Ground-state bootstrap of an anharmonic well in a magnetic field

A spinless particle of unit mass and charge moves in ℝ², with ħ = 1, in a uniform field B = 3 across the plane. H = ½(p − A)² + V, with A = ½B(−y, x) and
  V = −0.5(x² + y²) − 0.5(x² + y²)² − 2x²y² + 0.5(x² + y²)³ − 0.5x.
Bound the ground energy E₀ on both sides.

Bounds, including those on V and trial energies, are rounded outwards (lower ones down, upper ones up). Widths, growth factors and percentages come from the printed numbers, and keep two significant digits.

Expanded,
  H = 0.5p_x² + 0.5p_y² − 1.5xp_y + 1.5yp_x + 0.5x⁶ + 1.5x⁴y² + 1.5x²y⁴ + 0.5y⁶ − 0.5x⁴ − 3x²y² − 0.5y⁴ + 0.625x² + 0.625y² − 0.5x.
Means are averaged over the symmetry y → −y with complex conjugation. The equations of motion are
  i[H, x] = p_x + 1.5y
  i[H, y] = p_y − 1.5x
  i[H, p_x] = 1.5p_y − 3x⁵ − 6x³y² − 3xy⁴ + 2x³ + 6xy² − 1.25x + 0.5
  i[H, p_y] = −1.5p_x − 3x⁴y − 6x²y³ − 3y⁵ + 6x²y + 2y³ − 1.25y
and stationarity gives
  O = y: ⟨p_y⟩ − 1.5⟨x⟩ = 0
  O = p_x: 1.5⟨p_y⟩ − 3⟨x⁵⟩ − 6⟨x³y²⟩ − 3⟨xy⁴⟩ + 2⟨x³⟩ + 6⟨xy²⟩ − 1.25⟨x⟩ + 0.5 = 0
  O = xy: ⟨xp_y⟩ + ⟨yp_x⟩ − 1.5⟨x²⟩ + 1.5⟨y²⟩ = 0
  O = xp_x: ⟨p_x²⟩ + 1.5⟨xp_y⟩ + 1.5⟨yp_x⟩ − 3⟨x⁶⟩ − 6⟨x⁴y²⟩ − 3⟨x²y⁴⟩ + 2⟨x⁴⟩ + 6⟨x²y²⟩ − 1.25⟨x²⟩ + 0.5⟨x⟩ = 0
  O = yp_y: ⟨p_y²⟩ − 1.5⟨xp_y⟩ − 1.5⟨yp_x⟩ − 3⟨x⁴y²⟩ − 6⟨x²y⁴⟩ − 3⟨y⁶⟩ + 6⟨x²y²⟩ + 2⟨y⁴⟩ − 1.25⟨y²⟩ = 0
No operator lowers the ground energy, so ⟨O†[H, O]⟩ ≥ 0:
  O = x − iy: −⟨xp_y⟩ + ⟨yp_x⟩ + 1.5⟨x²⟩ + 1.5⟨y²⟩ + 1 ≥ 0
  O = p_x + ip_y: −1.5⟨p_x²⟩ − 1.5⟨p_y²⟩ + 3⟨x⁵p_y⟩ − 3⟨x⁴yp_x⟩ + 6⟨x³y²p_y⟩ − 6⟨x²y³p_x⟩ + 3⟨xy⁴p_y⟩ − 3⟨y⁵p_x⟩ − 2⟨x³p_y⟩ + 6⟨x²yp_x⟩ − 6⟨xy²p_y⟩ + 2⟨y³p_x⟩ + 1.25⟨xp_y⟩ − 1.25⟨yp_x⟩ − 0.5⟨p_y⟩ + 9⟨x⁴⟩ + 18⟨x²y²⟩ + 9⟨y⁴⟩ − 6⟨x²⟩ − 6⟨y²⟩ + 1.25 ≥ 0
  O = p_x − ip_y: 1.5⟨p_x²⟩ + 1.5⟨p_y²⟩ − 3⟨x⁵p_y⟩ + 3⟨x⁴yp_x⟩ − 6⟨x³y²p_y⟩ + 6⟨x²y³p_x⟩ − 3⟨xy⁴p_y⟩ + 3⟨y⁵p_x⟩ + 2⟨x³p_y⟩ − 6⟨x²yp_x⟩ + 6⟨xy²p_y⟩ − 2⟨y³p_x⟩ − 1.25⟨xp_y⟩ + 1.25⟨yp_x⟩ + 0.5⟨p_y⟩ + 9⟨x⁴⟩ + 18⟨x²y²⟩ + 9⟨y⁴⟩ − 6⟨x²⟩ − 6⟨y²⟩ + 1.25 ≥ 0
  O = p_x − ix: −⟨p_x²⟩ + 1.5⟨xp_y⟩ − 1.5⟨yp_x⟩ − 3⟨x⁶⟩ − 6⟨x⁴y²⟩ − 3⟨x²y⁴⟩ + 9.5⟨x⁴⟩ + 15⟨x²y²⟩ + 1.5⟨y⁴⟩ − 4.25⟨x²⟩ − 3⟨y²⟩ + 0.5⟨x⟩ + 1.125 ≥ 0
  O = p_y − iy: −⟨p_y²⟩ + 1.5⟨xp_y⟩ − 1.5⟨yp_x⟩ − 3⟨x⁴y²⟩ − 6⟨x²y⁴⟩ − 3⟨y⁶⟩ + 1.5⟨x⁴⟩ + 15⟨x²y²⟩ + 9.5⟨y⁴⟩ − 3⟨x²⟩ − 4.25⟨y²⟩ + 1.125 ≥ 0
Products of x and p are Weyl-ordered.

The lowest Landau level and V ≥ −1.769, which a sum of squares proves, give E₀ ≥ −0.269.

By themselves, squares O†O with O above weight 3 add nothing, since their leading terms can't cancel. They count in the rows that impose both ⟨O†O⟩ ≥ 0 and ⟨O†[H, O]⟩ ≥ 0. The weights are 1 for x and y and 3 for each momentum. The table has the least and greatest ⟨H⟩ that the constraints allow, for all O up to a weight, from exactly checked semidefinite duals. The width between them is relative to E₀ − min V ≈ 2.78.

constraints | free moments | lower | upper | width | seconds
squares only | 27 | 0.74 | none | — | 0.02
both, weight 3 | 27 | 0.74 | 1.79 | 0.38 | 0.06
both, weight 4 | 48 | 0.960 | 1.31 | 0.13 | 0.2
both, weight 5 | 76 | 1.0058 | 1.13 | 0.045 | 0.9
both, weight 6 | 106 | 1.00981 | 1.0143 | 0.0016 | 3
both, weight 7 | 148 | 1.00996394 | 1.009991 | 9.7×10⁻⁶ | 14
both, weight 8 | 202 | 1.00996472 | 1.00996531 | 2.1×10⁻⁷ | 46

A trial state with 46 oscillator states a mode gives E₀ ≤ 1.00996474. With constraints left out at weight 6, each bound's distance from the opposite end of the best interval, [1.00996472, 1.00996474], grows by the factor in brackets:

restriction | lower | upper
momenta appear in no product | 0.90 (×710) | 1.63 (×140)
no product of two momenta | 1.00899 (×6.3) | 1.074 (×15)
no O above weight 3 mixes variables | 0.989 (×140) | 1.34 (×76)
⟨O†[H, O]⟩ ≥ 0 only to weight 5, stationarity kept | 1.00956 (×2.6) | 1.029 (×4.4)
⟨O†O⟩ only to weight 5 | 1.0079 (×13) | 1.086 (×18)

With ⟨H⟩ at most the trial state's energy, the constraints bound other means, beside uncertified values.

mean of | certified at weight 6 | an optimum with squares only
L = xp_y − yp_x | [0.5997, 0.6054] | 0.82
x² + y² | [0.8807, 0.8833] | 1.02
x | [0.5776, 0.5788] | 0.45
x² − y² | [0.1690, 0.1707] | 0.11
(x² + y²)² | [1.1871, 1.1916] | 1.57

The trial states (x + iy)ᵐ exp(−(x² + y²)/4v) have energies
  m = 0: 0.25/v + 1.25v − 6v² + 24v³ ≤ 1.299 at v = 0.27
  m = 1: 0.5/v − 1.5 + 2.5v − 18v² + 96v³ ≤ 1.465 at v = 0.23
At B = 0, weight 6 and a trial state put the ground energy in [0.32983, 0.33060], so the diamagnetic shift is in [0.679364, 0.680135]. Keeping the zero-field state adds B²⟨x² + y²⟩/8 ≈ 0.986, which is 45% above the shift's upper bound. In other fields, at weight 6:

B | E₀ | ⟨xp_y − yp_x⟩
1.5 | [0.5303, 0.5330] | [0.1319, 0.1368]
4.5 | [1.582, 1.625] | [1.344, 1.412]
6 | [2.20, 2.36] | [2.01, 2.30]